Casimir bounds for V₈ as a butterfly with four outer sites

Sites 1, 2, 5, 6, 7, 8 are V⁴⁺ (s = 1/2); sites 3, 4 are V³⁺ (s = 1). H = Σ J Sᵢ·Sⱼ over 13 bonds (model values, cm⁻¹):
J = 60 on 3–5, 3–7, 4–6, 4–8
J = 40 on 1–2, 1–5, 1–6, 2–7, 2–8
J = 20 on 1–3, 1–4, 2–3, 2–4
Bound E₀, the lowest of its 576 energies, by splitting H into solvable pieces.

Bounds are rounded outwards (lower ones down, upper ones up). Gaps, the slack and its shares come from the printed numbers.

If H is a sum of pieces, E₀ is at least the sum of their lowest eigenvalues. S(A) sums the spins on the sites A, so S(A)² = Σ s(s+1) + 2Σ Sᵢ·Sⱼ. Two such spins of sizes a and b, coupled to c (written a ⊗ b → c), have S(A)·S(B) = [c(c+1) − a(a+1) − b(b+1)]/2. Images are under the 4 symmetries generated by (3 4)(5 6)(7 8) and (1 2)(5 7)(6 8).

Minimizing each bond, E₀ ≥ −5×40×(1/2)×(1/2 + 1) − 4×20×(1/2)×(1 + 1) − 4×60×(1/2)×(1 + 1) = −470. That would need S₁·S(2…6) = −3×0.75 − 2×1 = −4.25, below its minimum −2.25.

A star is a site with some of its neighbours. A linear program shares the couplings among stars:
  20 S₁·S(2…6) ≥ −20×(1/2)×(7/2 + 1) = −45; likewise S₂·S(1,3,4,7,8)
  40 S₃·S(5,7) ≥ −40×1×(1 + 1) = −80; likewise S₄·S(6,8)
  20 S₅·S(1,3) ≥ −20×(1/2)×(3/2 + 1) = −25; likewise S₆·S(1,4), S₇·S(2,3) and S₈·S(2,4)
Pairs in several pieces get their full J: 2×20 = 40 on 1–2, 1–5; 40 + 20 = 60 on 3–5 (and pairs equivalent by symmetry). So E₀ ≥ −2×45 − 2×80 − 4×25 = −350. Triangles such as S(1,2,3)² gain nothing. Bicliques such as S(1,2)·S(3,4) gain nothing.

S(A)², S(B)² and S(A)·S(B) commute, so mixed pieces are solvable too, bonded or not:
  (20/3) S(1,2)·S(3,4) + 10 S(1,2)² is least at 1 ⊗ 2 → 1: (20/3)×(−3) + 10×2 = 0
  40 S₅·S(1,3) + (20/3) S(1,3)² is least at 1/2 ⊗ 3/2 → 1: 40×(−5/4) + (20/3)×(15/4) = −25 [4 images]
  20 S₁·S₂ ≥ −20×(1/2)×(1/2 + 1) = −15
  20 S₃·S₅ ≥ −20×(1/2)×(1 + 1) = −20; likewise S₃·S₇, S₄·S₆ and S₄·S₈
Pairs in several pieces get their full J: 2×20 = 40 on 1–2; 40/3 + 20/3 = 20 on 1–3; 40 + 20 = 60 on 3–5 (and pairs equivalent by symmetry). Subtract the squares' s(s+1) terms, (140/3)×(3/4) + (80/3)×2 = 265/3. So E₀ ≥ −4×25 − 15 − 4×20 − 265/3 = −850/3.

Any state's mean energy bounds E₀ from above. A collinear state with 2, 3, 4 down frustrates 1–5, 1–6, 2–3, 2–4 and gives −4×30 − 5×10 + 4×10 = −130. In a coupled state Sᵢ acts as gᵢS(A) (projection theorem), with g = 1 at first. Joining A to B adds the energy K times the product S(A)·S(B), where K = Σ J gᵢgⱼ over the bonds between them:
  Align S(5,7) to 1: g = 1/2.
  Align S(6,8) to 1: g = 1/2.
  S₁ with S₂, 1/2 ⊗ 1/2 → 0: product (0 − 0.75 − 0.75)/2 = −0.75, K = 40, energy −30.
  S₄ with S(6,8), 1 ⊗ 1 → 0: product (0 − 2 − 2)/2 = −2, K = 2×60×(1/2) = 60, energy −120.
  S₃ with S(5,7), 1 ⊗ 1 → 0: product (0 − 2 − 2)/2 = −2, K = 2×60×(1/2) = 60, energy −120.
So E₀ ≤ −30 − 2×120 = −270, with S = 0.

method | certified E₀ | relative gap to −276.386
13 bonds | ≥ −470.00 | 70%
+ 78 stars | ≥ −350.00 | 27%
+ 6 triangles | ≥ −350.00 | 27%
+ 5 bicliques | ≥ −350.00 | 27%
10 pieces as above | ≥ −283.34 | 2.5%
SDP, ⟨O†O⟩ ≥ 0 for O linear in the spins (10 moments, <0.1 s) | ≥ −348.04 | 26%
SDP, O quadratic (86 moments, <0.1 s) | ≥ −276.393 | 0.0025%
collinear | ≤ −130.00 | 53%
coupled | ≤ −270.00 | 2.3%
diagonalization (blocks ≤ 43, <0.1 s) | −276.387 to −276.386 | 0

Uncertified ⟨Sᵢ·Sⱼ⟩, averaged over images, in the ground state (coupled state in brackets): −0.701 (−0.750) on 1–2, −0.024 (0.000) on 1–3, −0.077 (0.000) on 1–5, −0.976 (−1.000) on 3–5. The last split's slack, −276.386 + 283.34 = 6.954, divides among its pieces by how far their means in that state (from unrounded correlations) exceed their minima:
piece | mean | minimum | share with images
40 S₅·S(1,3) + (20/3) S(1,3)² | −24.08 | −25 | 53%
20 S₃·S₅ | −19.51 | −20 | 28%
20 S₁·S₂ | −14.03 | −15 | 14%
(20/3) S(1,2)·S(3,4) + 10 S(1,2)² | 0.33 | 0 | 5%

Diagonalization finds S = 0 for the ground state. It puts other total spins, led by 1, above −234.02, so at least 42.366 cm⁻¹ higher.